Exactly solvable pieces for the spin-3/2 Heisenberg model on a 1/4-depleted honeycomb lattice, J = (1, 1, 1)

Spins 3/2 sit on an infinite honeycomb lattice with 1/4 of its sites removed. Its 2D cell has six sites (A1, A2, B1 to B4), and B4(−1,0) is B4 shifted by (−1,0) cells. Each cell's seven bonds form three symmetry classes:
class 1, J₁ = 1: A1–A2 (making dimers)
class 2, J₂ = 1: B1–B2, B3–B4(−1,0) (making dimers)
class 3, J₃ = 1: A1–B1, A1–B4, A2–B2(−1,1), A2–B3 (making three-site paths)
H = Σ J Sᵢ·Sⱼ counts each bond once, with ħ = 1. Bound the ground-state energy per site, e.

Decimal bounds are rounded outwards (lower ones down, upper ones up). Gaps and percentages come from the printed numbers.

Let cₖ be the mean of ⟨S·S⟩ over class k. The classes have 1/6, 1/3 and 2/3 bonds per site, so e = (1/6)c₁ + (1/3)c₂ + (2/3)c₃. An operator inequality on a small piece, averaged over its symmetry copies, constrains c₁, c₂ and c₃ in any state. Minimizing e under such constraints gives a lower bound. A piece's sites are numbered as listed, and a sum of spins shares its letter with its quantum number.

Single bonds allow −15/4 ≤ c₁, c₂, c₃ ≤ 9/4, so e ≥ −35/8, with the optimum c = (−15/4, −15/4, −15/4).

Stars.
(a) On the two-arm star {B1, A1, B2}, K = S₂+S₃ and T = S₁+K give S₁·K = (1/2)T(T+1) − (1/2)K(K+1) − 15/8, with minimum −6 at (K, T) = (3, 3/2) (next −9/2 at (2, 1/2), then −7/2 at (3, 5/2)). Its bonds 1–3 (class 2) and 1–2 (class 3) give c₂ + c₃ ≥ −6, which the last optimum's −15/2 violates.
(b) On the three-arm star {A1, A2, B1, B4}, K = S₂+S₃+S₄ and T = S₁+K give S₁·K = (1/2)T(T+1) − (1/2)K(K+1) − 15/8, with minimum −33/4 at (K, T) = (9/2, 3) (next −27/4 at (7/2, 2), then −21/4 at (5/2, 1)). Its bonds 1–2 (class 1) and 1–3, 1–4 (class 3) give c₁ + 2c₃ ≥ −33/4, which the last optimum's −45/4 violates.
By (a) and (b), e = (1/3)(c₂ + c₃) + (1/6)(c₁ + 2c₃) ≥ −2 − 11/8 = −27/8, now at c = (−15/4, −15/4, −9/4).

Trial states give upper bounds.
Put A2, B1 and B4 down and A1, B2 and B3 up in every cell. Then 1 of 1, 2 of 2 and 4 of 4 bonds are antiparallel, so c = (−9/4, −9/4, −9/4) and e ≤ −21/8 = −2.625.
On each antiparallel bond, with i up and j down, now apply exp(−2iθ SˣᵢSʸⱼ), and write s = sin θ, u = cos θ. These gates commute, and a partner of spin S shortens a site's mean spin by u^(2S). Summing 2S over a site's partners gives m = 9 (A1, A2) and 6 (B1, B2, B3, B4). With g = uᵐ⁻¹, a gated bond's ⟨S·S⟩ is multiplied by gᵢgⱼ + s(gᵢ + gⱼ):
  c₁ = −(9/4)u¹⁶ − (9/2)su⁸
  c₂ = −(9/4)u¹⁰ − (9/2)su⁵
  c₃ = −(9/4)u¹³ − (9/4)su⁵ − (9/4)su⁸
At s = 0.14, c ≈ (−2.5025, −2.6376, −2.5692) and e ≤ −3.0090.

Each row keeps the pieces above it, except in the last column. Gaps run from the exact fractions above to the −3.0090 of the gated state, relative to its magnitude.
pieces added | inequalities kept for these pieces (the strongest for each left side) | e ≥ | gap | e ≥ from these and single bonds
single bonds | 6 | −4.3750 | 45% | −4.3750
stars | 4 | −3.3750 | 12% | −3.3750
Of the inequalities kept in all rows together, two aren't printed above, as no bound in the table needs them.

So −3.3750 ≤ e ≤ −3.0090. The gated state leaves slack 0.7932 in (a) and 0.6091 in (b). Multiplied by 1/3 and 1/6, that is 72% and 28% of the gap of 0.3660. With e ≤ −3.0090, the inequalities above force c₁ ≤ 1.446; c₂ ≤ −1.152; c₃ ≤ −1.701.

Varying J₂ alone also uses:
  2c₃ ≥ −6, from equal weights on the two-arm star {A1, B1, B4}
The bound is then a broken line:
J₂ | optimal c | e ≥
0 to 1 | (−9/4, −3, −3) | −19/8 − J₂
1 to 2 | (−15/4, −15/4, −9/4) | −17/8 − (5/4)J₂